The vorticity at which a superconducting disc nucleates in a uniform field

The linearized Ginzburg–Landau operator H = (−i∇ − A)² + 4r² acts on the continuum disc r < 1, with ∂ψ/∂r = 0 at r = 1. The field is B = 4, plus a line of 0.5 flux quanta at the centre, where ψ vanishes, so A_φ = 0.5/r + 2r. Which angular factor e^(imφ) has the lowest level E, and what is E?

Bounds, including those on the potential, are rounded outwards (lower ones down, upper ones up). Gaps come from the printed numbers.

The enclosed flux is Φ = 0.5 + 2r² quanta, and sector m has the potential (m − Φ)²/r² + 4r². Since 0.5 ≤ Φ ≤ 2.5, any m < 0 or m > 3 has a higher potential everywhere than the nearer of those two, and can't be lowest. Put x = r² and write the radial function as r^|m − 0.5| f(x). For f > 0 obeying the boundary conditions, a sector's lowest level lies within the range of Hf/f (Barta). When its numerator and denominator are expanded in x^j(1 − x)^(n − j), with n the larger degree, Hf/f is a weighted mean of the ratios of their coefficients. Numerical solutions suggest separating the sectors at 4.5.

The potential alone exceeds 4.8 for m = 0.

m = 1: Hf = −4x f″ − 6f′ − (2 − 8x)f, with f′(1) = −(1/4)f(1).
  f = 15 − 13x + 7x² − x³, f′ = −13 + 14x − 3x²,
  Hf/f = (48 + 6x − 76x² + 58x³ − 8x⁴)/(15 − 13x + 7x² − x³).
The ratios are 48/15 ≈ 3.20, 198/47 ≈ 4.21, 230/58 ≈ 3.97, 116/34 ≈ 3.41, 28/8 ≈ 3.50, all below 4.5.

m = 2: Hf = −4x f″ − 10f′ − (6 − 8x)f, with f′(1) = −(3/4)f(1).
  f = 21 − 24x + 16x² − 6x³ + x⁴, f′ = −24 + 32x − 18x² + 4x³,
  Hf/f = (114 − 136x + 36x² + 76x³ − 54x⁴ + 8x⁵)/(21 − 24x + 16x² − 6x³ + x⁴).
The ratios are 114/21 ≈ 5.43, 434/81 ≈ 5.36, 632/130 ≈ 4.86, 508/108 ≈ 4.70, 232/46 ≈ 5.04, 44/8 ≈ 5.50, all above 4.5.

m = 3: Hf = −4x f″ − 14f′ − (10 − 8x)f, with f′(1) = −(5/4)f(1).
  f = 14 − 15x + 5x², f′ = −15 + 10x,
  Hf/f = (70 + 82x − 170x² + 40x³)/(14 − 15x + 5x²).
The ratios are 70/14 ≈ 5.00, 292/27 ≈ 10.81, 204/17 ≈ 12.00, 22/4 ≈ 5.50, all above 4.5.

So the ground state has m = 1. Polynomials fitted to flatten Hf/f about the numerical energies, checked exactly, for it and for m = 2, which lies about 1.45 higher:
degree | E ≥ | E ≤ | m = 2 level ≥ | ≤ | E's gap/splitting | seconds
3 | 3.49 | 3.81 | 4.87 | 5.33 | 0.22 | 0.01
4 | 3.655 | 3.683 | 5.092 | 5.138 | 0.019 | 0.02
6 | 3.66960 | 3.66975 | 5.11563 | 5.11587 | 1.0e-4 | 0.02
8 | 3.66967433 | 3.66967475 | 5.11574805 | 5.11574867 | 2.9e-7 | 0.03

The candidate sectors' lowest levels are about 7.670 (m = 0), 3.670 (m = 1), 5.116 (m = 2) and 8.691 (m = 3). The commutator bound H ≥ B + 4r² would claim 4, which is false here: it omits a boundary term.

The lowest sector as B is scaled, with the flux line fixed:
factor | m | lower | upper
0.3 | 1 | 3.1650 | 3.1651
0.55 | 1 | 3.1186 | 3.1187
0.85 | 1 | 3.3994 | 3.3995
1 | 1 | 3.6696 | 3.6697
1.1 | 1 | 3.8949 | 3.8950
So E is lower at factor 0.55 than at 0.3, although the field is stronger.